Seven impenetrable particles of unequal masses

Point particles of masses 1, 6, 6, 2, 1, 1 and 6 keep that order in a hard box of length 1. H = −Σ(1/mᵢ)∂ᵢ², and ψ vanishes at every contact, so this is a billiard in a 7-simplex. Bound its ground energy E, in units of π².

Bounds are rounded outwards (lower ones down, upper ones up). Percentages come from the printed bounds.

Equal masses m are free fermions with E = 140/m, and adding mass lowers E, so 70/3 ≤ E ≤ 140.

Let s₀, …, s₇ be the gaps. Their product φ is positive, and its local energy Hφ/φ, whose minimum is a lower bound (Barta), is 2/(s₀s₁) + 1/(3s₁s₂) + 1/(3s₂s₃) + 1/(s₃s₄) + 2/(s₄s₅) + 2/(s₅s₆) + 1/(3s₆s₇). Apply AM–GM with the weights (8, 2, 3, 4, 6, 6, 3)/32. The resulting monomial is least at s = (8, 10, 5, 7, 10, 12, 9, 3)/64, so π²E ≥ 8×32³/(3³·5⁵·6¹²·7⁷·8²⁰·9⁹·10²⁰·12¹⁴·18⁶)^(1/32), or E ≥ 42.49.

Dropping the kinetic energy of every (k + 1)-th particle turns it into a wall that may stand anywhere. A block between walls costs e/length², and by Hölder the blocks together cost at least (Σ∛e)³. Unequal blocks are triangles and tetrahedra, certified by finite elements. Their e and all cube roots are rounded down.

k | frozen particles | blocks' masses and e | cost
1 | 1, 3, 5, 7 | (6) 1/6; (2) 1/2; (1) 1 | (0.550 + 0.793 + 1)³ ≥ 12.86
1 | 2, 4, 6 | (1) 1; (6) 1/6; (1) 1; (6) 1/6 | (1 + 0.550 + 1 + 0.550)³ ≥ 29.79
2 | 1, 4, 7 | (6, 6) 5/6; (1, 1) 5 | (0.941 + 1.709)³ ≥ 18.60
2 | 2, 5 | (1) 1; (6, 2) 1.555; (1, 6) 2.475 | (1 + 1.158 + 1.352)³ ≥ 43.24
2 | 3, 6 | (1, 6) 2.475; (2, 1) 3.643; (6) 1/6 | (1.352 + 1.538 + 0.550)³ ≥ 40.70
3 | 1, 5 | (6, 6, 2) 3.665; (1, 6) 2.475 | (1.541 + 1.352)³ ≥ 24.21
3 | 2, 6 | (1) 1; (6, 2, 1) 6.832; (6) 1/6 | (1 + 1.897 + 0.550)³ ≥ 40.95
3 | 3, 7 | (1, 6) 2.475; (2, 1, 1) 11.25 | (1.352 + 2.240)³ ≥ 46.34
3 | 4 | (1, 6, 6) 5.220; (1, 1, 6) 8.718 | (1.734 + 2.058)³ ≥ 54.52

Each particle moves in k of its k + 1 rows, so E ≥ 12.86 + 29.79 ≥ 42.65, E ≥ (18.60 + 43.24 + 40.70)/2 ≥ 51.27 and E ≥ (24.21 + 40.95 + 46.34 + 54.52)/3 ≥ 55.34. From above, try Πsᵃ, with a power a for each gap.

gap | adjacent Σ1/m | a | Σ(1/m)/(2a − 1) | mean s
s₀ | 1 | 3/2 | 1/2 | 4/30.5 = 0.131
s₁ | 1 + 1/6 = 7/6 | 3/2 | 7/12 | 4/30.5 = 0.131
s₂ | 1/6 + 1/6 = 1/3 | 1 | 1/3 | 3/30.5 = 0.098
s₃ | 1/6 + 1/2 = 2/3 | 5/4 | 4/9 | 3.5/30.5 = 0.115
s₄ | 1/2 + 1 = 3/2 | 7/4 | 3/5 | 4.5/30.5 = 0.148
s₅ | 1 + 1 = 2 | 7/4 | 4/5 | 4.5/30.5 = 0.148
s₆ | 1 + 1/6 = 7/6 | 3/2 | 7/12 | 4/30.5 = 0.131
s₇ | 1/6 | 1 | 1/6 | 3/30.5 = 0.098

With Σ(2a + 1) = 30.5 and the fourth column's sum, Dirichlet's integral gives π²E ≤ 29.5×28.5×(361/90)/4. A polynomial factor improves on it:

degree | terms | E ≤ | excess over 55.34 | time
0 | 1 | 85.43 | 54% | 4 ms
1 | 8 | 82.84 | 50% | 4 ms
2 | 36 | 76.49 | 38% | 5 ms
3 | 120 | 74.41 | 34% | 20 ms

So 55.34 ≤ E ≤ 74.41, where the lower bound is that of k = 3. The last trial state has the mean gaps (0.127, 0.133, 0.093, 0.115, 0.152, 0.165, 0.138, 0.077).